Lehmann's bounds on four ¹Σ⁺ levels of CH₂⁶⁺ (line with spacings R and 3R/2, R = 1 bohr)

Two electrons move in the continuum around fixed nuclei: H(1), H(2) and C lie on a line in that order, with spacings R and 3R/2, where R = 1. In atomic units Ĥ = h₁ + h₂ + 1/r₁₂, with h = −∇²/2 − 1/r_H(1) − 1/r_H(2) − 6/r_C. Energies omit the nuclear repulsion, 1/1 + 6/1.5 + 6/2.5 = 7.4. The point group is C∞v, of whose rotations about the z axis only multiples of 45° are used to sort the states. In the sector ¹Σ⁺ (totally symmetric), the levels are E₀ ≤ E₁ ≤ …, with each multiplet counted once. Enclose the lowest few together.

Energy bounds are rounded outwards (lower ones and ρ down, upper ones up), and certified gaps are rounded up. Heights above E₀ and their percentages come from the printed bounds.

The states of h below −1.46 are counted by the eigenvalues above 1 of its Birman–Schwinger kernel. Expanding that in 1950 Sturmians, with a bound on the rest, shows that eigenvalue number 32 is at most 0.981, so there are only 31: 11×σ + 6×π + 3×δ + φ. Gaussian orbitals |i⟩ approximate those, and 3×π + 6×σ + δ more allow for correlation. Bounds on their residuals prove h ≥ Σ eᵢ|i⟩⟨i| − 1.46(1 − P), where P projects on all 45. These are the main ones used below, with their radius about the centre of charge, their mean inverse distance from each kind of centre (which shows where they sit) and their e:

orbital | √⟨r²⟩ | ⟨1/r_H(1)⟩ | ⟨1/r_H(2)⟩ | ⟨1/r_C⟩ | e
1σ | 0.575 | 0.40 | 0.67 | 6.01 | −19.089
2σ | 0.853 | 0.56 | 1.13 | 1.38 | −6.024
3σ | 1.30 | 0.33 | 0.50 | 1.53 | −5.327
4σ | 1.5 | 1.09 | 1.39 | 0.79 | −4.111
5σ | 1.9 | 0.49 | 0.68 | 0.67 | −2.959
6σ | 2.5 | 0.26 | 0.34 | 0.71 | −2.588
7σ | 2.2 | 1.05 | 0.76 | 0.63 | −2.551

Without repulsion a configuration has its bare energy, the sum of its e. A state with an electron outside P is only known to lie above −19.089 − 1.46 = −20.549, a ceiling on every bound from these orbitals. Bazley's projection restores part of the repulsion: by Cauchy–Schwarz, 1/r₁₂ is at least the operator that is (Q r₁₂ Q)⁻¹ on a set Q of configurations and 0 elsewhere, so that replacement lowers every level.

Alone in Q, a configuration is lifted by 1/⟨r₁₂⟩, which is less than its true ⟨1/r₁₂⟩, while the others stay at their bare energies. The lowest few are:

sector | configuration | bare | ⟨r₁₂⟩ | bare + 1/⟨r₁₂⟩ | ⟨1/r₁₂⟩
¹Σ⁺ | (1σ)² | −19.089 − 19.089 = −38.178 | 0.3642 | −35.43 | 3.75
¹Σ⁺ | 1σ 2σ | −19.089 − 6.024 = −25.113 | 1.003 | −24.12 | 1.37
¹Σ⁺ | 1σ 3σ | −19.089 − 5.327 = −24.416 | 0.9378 | −23.35 | 1.49
¹Σ⁺ | 1σ 4σ | −19.089 − 4.111 = −23.200 | 1.791 | −22.64 | 0.788
¹Σ⁺ | 1σ 5σ | −19.089 − 2.959 = −22.048 | 1.906 | −21.52 | 0.659
¹Σ⁺ | 1σ 6σ | −19.089 − 2.588 = −21.677 | 2.044 | −21.19 | 0.693
¹Σ⁺ | 1σ 7σ | −19.089 − 2.551 = −21.640 | 2.368 | −21.22 | 0.630

That projection supplies a ρ ≤ Eₙ. Take the lowest n Ritz functions ψ of K correlated Gaussians, with upper bounds λ and residuals r = (Ĥ − λ)ψ. If their matrix of (Ĥ − x)(Ĥ − ρ) has k negative eigenvalues, then at least k levels lie between x and ρ, so Eₙ₋ₖ > x. That is Lehmann's bound. Even with half its kinetic energy, h is certified to stay above −40. So with T the electrons' kinetic energy and any s > 0, Ĥ + c ≥ (T + s)/2 for c = 80 + s/2. Dividing the product by Ĥ + c gives a weighted bound, in which (ρ + c)μ takes the place of ‖r‖² when x is near λ, for a certified μ ≥ 2⟨r|(T + s)⁻¹|r⟩. For comparison, "one by one" estimates the gap from applying that to single functions from the top down, each taking as its ρ the better of the result for the level above and Bazley's bound on it.

¹Σ⁺ has 17·18/2 (σ⊗σ) + 9·10/2 (π⊗π) + 4·5/2 (δ⊗δ) + 1·2/2 (φ⊗φ) = 209 configurations. With Q made from the lowest orbitals:

orbitals | size of Q | E₀ ≥ | E₁ ≥ | E₂ ≥ | E₃ ≥ | E₄ ≥
1 | 1 | −35.433 | −25.113 | −24.416 | −23.200 | −22.048
2 | 3 | −35.403 | −24.416 | −24.101 | −23.200 | −22.048
4 | 4 | −35.397 | −24.416 | −24.097 | −23.200 | −22.048
5 | 7 | −35.351 | −24.097 | −23.307 | −23.200 | −22.048
8 | 13 | −35.340 | −24.056 | −23.304 | −22.570 | −22.048
13 | 22 | −35.335 | −24.047 | −23.301 | −22.567 | −21.677
18 | 47 | −35.314 | −24.027 | −23.258 | −22.523 | −21.494
31 | 94 | −35.304 | −24.020 | −23.245 | −22.515 | −21.479
37 | 155 | −35.209 | −23.980 | −23.172 | −22.480 | −21.453
45 | 209 | −34.815 | −23.923 | −23.090 | −22.441 | −21.447

Take n = 4, ρ = −21.447, s = 20 and c = 90. In brackets is each Ritz value's gap to its weighted lower bound, with both rounded outwards:

K | λ₀ | λ₁ | λ₂ | λ₃ | seconds
8 | −33.862 (48.308) | −23.154 (40.739) | −22.283 (29.551) | −21.604 (18.928) | 0.4
16 | −34.469 (10.074) | −23.684 (12.469) | −22.869 (12.227) | −22.146 (10.108) | 0.7
32 | −34.526 (0.213) | −23.842 (4.332) | −23.004 (2.844) | −22.340 (2.702) | 1.6
64 | −34.539 (0.026) | −23.871 (0.222) | −23.027 (0.396) | −22.390 (0.901) | 4.0
128 | −34.5411 (0.0021) | −23.874 (0.030) | −23.030 (0.031) | −22.397 (0.137) | 12
256 | −34.54129 (0.00029) | −23.8747 (0.0039) | −23.0311 (0.0052) | −22.398 (0.018) | 42

At K = 256, the certified gaps compare with the estimates from the matrix's diagonal alone:

level | ‖r‖²/(ρ − λ) | unweighted gap | μ(ρ + c)/(ρ − λ) | weighted gap | one by one
E₀ | 9.76/13.09429 ≈ 0.75 | 3.0 | 5.39×10⁻⁵·68.553/13.09429 ≈ 0.00028 | 0.00029 | 0.00033
E₁ | 12.8/2.4277 ≈ 5.3 | 12 | 0.000133·68.553/2.4277 ≈ 0.0038 | 0.0039 | 0.011
E₂ | 13.4/1.5841 ≈ 8.5 | 8.4 | 0.000119·68.553/1.5841 ≈ 0.0051 | 0.0052 | 0.013
E₃ | 14.3/0.951 ≈ 15 | 6.8 | 0.000242·68.553/0.951 ≈ 0.017 | 0.018 | 0.017

Unweighted, λ − ‖r‖²/(ρ − λ) is lower for the top function (about −37.40) than for the first (−35.29), and counting down from ρ gives the lowest bound to E₀.

level | leading configurations (uncertified) | best enclosure | height above E₀
E₀ | (1σ)² 99% | [−34.54158, −34.54129] | —
E₁ | 1σ 2σ 93%, 1σ 4σ 5% | [−23.8786, −23.8747] | [10.66269, 10.66688] (±0.020%)
E₂ | 1σ 3σ 95% | [−23.0363, −23.0311] | [11.50499, 11.51048] (±0.024%)
E₃ | 1σ 4σ 89% | [−22.416, −22.398] | [12.12529, 12.14358] (±0.075%)